Two electrons in a prolate quantum dot

Two electrons in a trap with frequencies 3, 3 and 1 have the relative Hamiltonian H = p² + ¼[9(x² + y²) + z²] + λ/r on ℝ³, in oscillator units, with λ = 4. E₁ ≤ E₂ ≤ … are its singlet levels that are odd in z, with angular momentum 3 about that axis.

Bounds, including ρ, are rounded outwards (lower ones down, upper ones up). Gaps come from the printed numbers.

At λ = 0, the levels (i + ½) + 3(j + 1), with i odd and j = 3, 5, …, begin with 13.5 at (1, 3), 15.5 at (3, 3), 17.5 at (5, 3), 19.5 at (1, 5), 19.5 at (7, 3) and 21.5 at (3, 5). The tangent 4/r ≥ 6/2.61 − 2r²/2.61³ takes 0.44995 off each squared trap frequency, leaving modes 0.7417 and 2.9240. So E₁ ≥ 15.107 from 2.2989 + 1.5 × 0.7417 + 4 × 2.9240 and E₂ ≥ 16.590 from 2.2989 + 3.5 × 0.7417 + 4 × 2.9240.

Trial functions are rᵏ Y(l, m = 3) exp(−0.425r²), with θ the angle from the z axis and |l| ≤ k ≤ D. H sends rᵏ to [l(l + 1) − k(k + 1)]rᵏ⁻² + λrᵏ⁻¹ + (1.7k + 2.55)rᵏ + (1.5275 − 2 cos²θ)rᵏ⁺², and between l = 4, 6 and 8, cos²θ has diagonal 3/11, 13/33, 25/57 and couplings √(48/1573) and √(88/1989).

Levels rise with λ, and if Eₙ₊₁ ≥ ρ, a state with mean η < ρ and variance σ² proves Eₙ ≥ η − σ²/(ρ − η). So start from E₆ ≥ 21.5, and raise λ while the Ritz value of E₅ (D = 28) stays under that.
λ | Ritz values just below η | η − σ²/(ρ − η) | from here on
4 | 15.26, 16.99, 18.82, 20.71 | 21.1525 − (4.0×10⁻⁵)/(21.5 − 21.1525) | E₅ ≥ 21.152
4 | 15.26, 16.99, 18.82 | 20.7083 − 0.0045/(21.152 − 20.7083) | E₄ ≥ 20.698

At λ = 4, take ρ = 20.698. On the lowest three Ritz vectors, each negative eigenvalue μ of H − ρ against (H − ρ)² gives one of Lehmann's lower bounds ρ + 1/μ, from E₃ down. E₁'s gap is relative to its Coulomb shift 1.76.
D | functions | E₃ | E₂ | E₁ | σ² for E₁ | gap | time
6 | 4 | [16.09, 23.24] | [13.44, 19.19] | ≤ 15.826 | 3.7 | – | 7 ms
8 | 9 | [16.59, 21.78] | [14.89, 17.89] | ≤ 15.422 | 1.4 | – | 10 ms
12 | 25 | [17.51, 19.40] | [15.94, 17.10] | [15.203, 15.270] | 0.14 | 3.8% | 20 ms
16 | 49 | [18.38, 18.90] | [16.947, 16.995] | [15.2606, 15.2619] | 0.0059 | 0.074% | 30 ms
24 | 121 | [18.8196, 18.8227] | [16.987597, 16.987654] | [15.26159183, 15.26159238] | 3.0×10⁻⁶ | 3.1×10⁻⁵% | 80 ms
32 | 225 | [18.8224355, 18.8224382] | [16.987647416, 16.987647440] | [15.261592307, 15.261592308] | 6.3×10⁻¹⁰ | 5.7×10⁻⁸% | 0.18 s
For E₁ alone, ρ = 16.590 would have served too. E₁'s trial state has weights 0.6019, 0.2936, 0.0832, 0.0177, 0.0031, 0.0005 in l = 4, 6, 8, 10, 12, 14, and under 0.0001 in each other l.